Weighted clusters for the spin-1/2 XXZ model on the triangle-decorated body-centred cubic lattice, J = (−1, −1), Δ = −2

Spins 1/2 sit on the infinite body-centred cubic lattice with an extra site joined to both ends of every bond. Its 3D cell has five sites (A, B1 to B4), and A(1,0,0) is A shifted by (1,0,0) cells. Each cell's twelve bonds form two symmetry classes:
class 1, J₁ = −1: A–A(1,0,0), A–A(0,1,0), A–A(0,0,1), A–A(1,1,1) (original bonds, making a connected net)
class 2, J₂ = −1: A–B1, A–B1(0,0,−1), A–B2, A–B2(1,0,0), A–B3, A–B3(−1,−1,−1), A–B4, A–B4(0,1,0) (making a connected net)
H = Σ J (SˣᵢSˣⱼ + SʸᵢSʸⱼ + Δ SᶻᵢSᶻⱼ) counts each bond once, with Δ = −2 and ħ = 1. Bound the ground-state energy per site, e.

Bounds are rounded outwards (lower ones down, upper ones up). Unless stated otherwise, gaps and percentages come from the printed numbers.

Let t₁, t₂ be the means of ⟨SˣSˣ + SʸSʸ⟩ over each class and z₁, z₂ those of ⟨SᶻSᶻ⟩ over each class. Then e = −0.8 t₁ − 1.6 t₂ + 1.6 z₁ + 3.2 z₂. One bond splits by its total Sᶻ, with levels −1, 0, 0.5. Term by term, e ≥ −(12/5) × 1 = −2.4000.

Any state bounds e from above. These repeat a unit along the given cell vectors, perhaps with commuting or disjoint gates on top, so that interval arithmetic can evaluate them on the infinite lattice.
optimized unit | repeated by | e ≤
five unentangled spins | (1,0,0) (0,1,0) (0,0,1) | −0.6 + 10⁻⁶
five spins with 12 commuting gates exp(−iθSᶻSᶻ), one a bond, in local axes | (1,0,0) (0,1,0) (0,0,1) | −0.7266
one 15-site cluster | (1,1,3) (1,0,0) (0,1,0) | −0.6699
one 15-site cluster joined by three 4-site gates | (1,1,3) (1,0,0) (0,1,0) | −0.7168

For Anderson's cluster bound, spread one cell's total couplings, −4 for t₁, −8 for t₂, 8 for z₁ and 16 for z₂, over the matching terms in a cluster, to make an operator W. Averaged over its symmetry copies, ⟨W⟩ = 5e in the ground state, so e ≥ λ/5 for its lowest eigenvalue λ. The weights can be tuned, and other terms added with weights that cancel over equivalent places, since neither changes that average. These are six of 50 clusters tried with tuned weights, each the best trade-off of bound and simplicity in its size range, except V, picked as a weaker contrast:
I, A with four of its 16 neighbours: A, B2, A(−1,0,0), B2(1,0,0), A(1,0,0)
II, a class-2 bond with five of its 15 neighbours: A, B1, A(0,0,1), A(0,0,−1), B2, B3, B4
III, a class-2 bond with seven of its 15 neighbours: A, B1, B1(0,0,−1), B2, B3, B4, A(−1,0,0), A(0,−1,0), A(1,1,1)
IV, A with eleven of its 16 neighbours: A, B2, A(−1,0,0), B3, B4, B1(0,0,−1), A(0,−1,0), A(0,0,−1), A(1,1,1), B1, B4(0,1,0), B3(−1,−1,−1)
V, a class-1 bond with ten of its 29 neighbours: A, A(1,0,0), B2, B2(2,0,0), A(−1,0,0), A(2,0,0), B3, B4, B1(1,0,0), B1(0,0,−1), B3(0,−1,−1), B4(1,1,0)
VI, a class-2 bond with eleven of its 15 neighbours and one further site: A, B1, A(0,0,1), B2, A(−1,0,0), B2(1,0,0), A(1,0,0), B3, B4, A(0,−1,0), A(1,1,1), A(1,0,1), B1(0,0,−1), A(0,0,−1)

The table has certified lower bounds on e, with the number of free weights in brackets. The gap is from a row's best bound to the best trial state's energy, relative to that energy's magnitude, 0.7266.
cluster | sites | bonds by class | equal weights | tuned weights | added pair terms | added four-site terms | gap | seconds
I | 5 | 2+4 | −1.1329 | −1.0832 (2) | none free | none free | 49% | 0.1
II | 7 | 2+5 | −1.1560 | −0.9430 (6) | none free | none free | 30% | 0.3
III | 9 | 3+8 | −1.0325 | −0.8518 (6) | −0.8458 (10) | −0.8443 (69) | 16% | 1
IV | 12 | 4+11 | −0.9828 | −0.7952 (10) | −0.7899 (24) | not run | 8.7% | 2
V | 12 | 3+10 | −1.1058 | −0.9268 (6) | −0.9061 (8) | −0.8962 (16) | 23% | 5
VI | 14 | 10+12 | −1.1004 | −0.7860 (18) | −0.7829 (56) | not run | 7.7% | 55
On VI, tuned weights close 84% of the gap from −1.1004 and added pair terms 0.83%. The 9 sites of III beat the 12 of V by 0.0519.

Number the sites of IV from 1 to 12. Each row's terms share its weight evenly.
for | terms | equal weight | mean in a ground state of that W | tuned weight
t₁ | 1–3 | −1 | 0.175 | −1
t₁ | 1–7, 1–8, 1–9 | −3 | 0.175 | −3
t₂ | 1–2 | −8/11 | 0.156 | −1.31
t₂ | 1–4, 1–5, 1–6 | −24/11 | 0.156 | −3.92
t₂ | 1–10, 1–11, 1–12 | −24/11 | 0.195 | −4.45
t₂ | 2–3 | −8/11 | 0.452 | 0.42
t₂ | 4–9, 5–7, 6–8 | −24/11 | 0.452 | 1.26
z₁ | 1–3 | 2 | −0.048 | 2
z₁ | 1–7, 1–8, 1–9 | 6 | −0.048 | 6
z₂ | 1–2 | 16/11 | 0.019 | 2.1
z₂ | 1–4, 1–5, 1–6 | 48/11 | 0.019 | 6.31
z₂ | 1–10, 1–11, 1–12 | 48/11 | −0.121 | 2.56
z₂ | 2–3 | 16/11 | −0.209 | 1.26
z₂ | 4–9, 5–7, 6–8 | 48/11 | −0.209 | 3.77
Equal weights let z₂ be −0.209 on 2–3 but 0.019 on the equivalent 1–2. Tuning gives these two terms the weights 1.3 and 2.1, and both means become −0.050 in a mixture of the tuned W's lowest states. For total Sᶻ = 3, 4, 5, 6, W's lowest levels are −3.9483, −3.9571, −3.9760, 6.0000, and no other sector goes below the least of them. With these rounded weights, interval Cholesky factorization proves W ≥ −3.9760, so e ≥ −0.7952.

That optimum still tells apart operators that the lattice makes equivalent. Added terms equalize the sets (a) and (b) in turn, each the best of up to four tried, using four of the 14 further free weights.
set | added terms | mean just before its turn | weight
(a) | SˣSˣ + SʸSʸ on 2–4, 2–5, 2–6 | 0.200 | −0.69
(a) | SˣSˣ + SʸSʸ on 4–5, 4–6, 5–6 | 0.200 | −0.69
(a) | SˣSˣ + SʸSʸ on 10–11, 10–12, 11–12 | 0.240 | 1.38
(b) | Sᶻ₂Sᶻ₄, Sᶻ₂Sᶻ₅, Sᶻ₂Sᶻ₆ | −0.015 | −0.34
(b) | Sᶻ₄Sᶻ₅, Sᶻ₄Sᶻ₆, Sᶻ₅Sᶻ₆ | −0.015 | −0.34
(b) | Sᶻ₁₀Sᶻ₁₁, Sᶻ₁₀Sᶻ₁₂, Sᶻ₁₁Sᶻ₁₂ | 0.016 | 0.68
The 14 earlier weights are now −1, −3, −1.03, −3.08, −5.46, 0.39, 1.18, 2, 6, 2.24, 6.73, 1.93, 1.28, 3.82. With this rounding, W ≥ −3.9500, so e ≥ −0.7900, a gain of 0.0052. With unrounded weights, the two steps bring 46% and 54% of the gain. The table's −0.7899 comes from a separate certificate, with all 24 free weights tuned to seven decimals.

The best lower bound is the table's entry for VI with added pair terms, whose certificate isn't printed. So −0.7829 ≤ e ≤ −0.7266, which is 0.1266 to 0.1829 below the unentangled state's −0.6.
uncertified mean | optimum of cluster VI | best trial state | difference × coefficient in e
t₁ | 0.2006 | 0.2073 | −0.0054
t₂ | 0.2566 | 0.2567 | −0.0002
z₁ | −0.0351 | −0.0148 | 0.0325
z₂ | −0.0486 | −0.0395 | 0.0291
The last column adds up to 0.0560, which differs from cluster VI's gap of 0.0563 owing to rounding.

Retuning cluster IV, without added terms, at other values of Δ gives these bounds, beside its uncertified means:
Δ | e ≥ | t₁ | t₂ | z₁ | z₂
−3.5 | −1.0399 | 0.14 | 0.18 | −0.09 | −0.07
−3 | −0.9515 | 0.15 | 0.20 | −0.08 | −0.07
−2.5 | −0.8687 | 0.17 | 0.21 | −0.08 | −0.06
−1.5 | −0.7405 | 0.24 | 0.27 | −0.04 | −0.03
−1 | −0.7096 | 0.27 | 0.27 | −0.02 | −0.02
0 | −0.6547 | 0.27 | 0.27 | −0.02 | −0.02
Used as a trial state at another Δ, the original ground state has energy e + (−0.8 z₁ − 1.6 z₂)(Δ + 2), which can't be below that row's bound. Since e ≤ −0.7266, Δ = 0 gives 0.8 z₁ + 1.6 z₂ ≤ (−0.6547 + 0.7266)/(−2) ≤ −0.035 and Δ = −3.5 gives 0.8 z₁ + 1.6 z₂ ≥ (−1.0399 + 0.7266)/1.5 ≥ −0.209.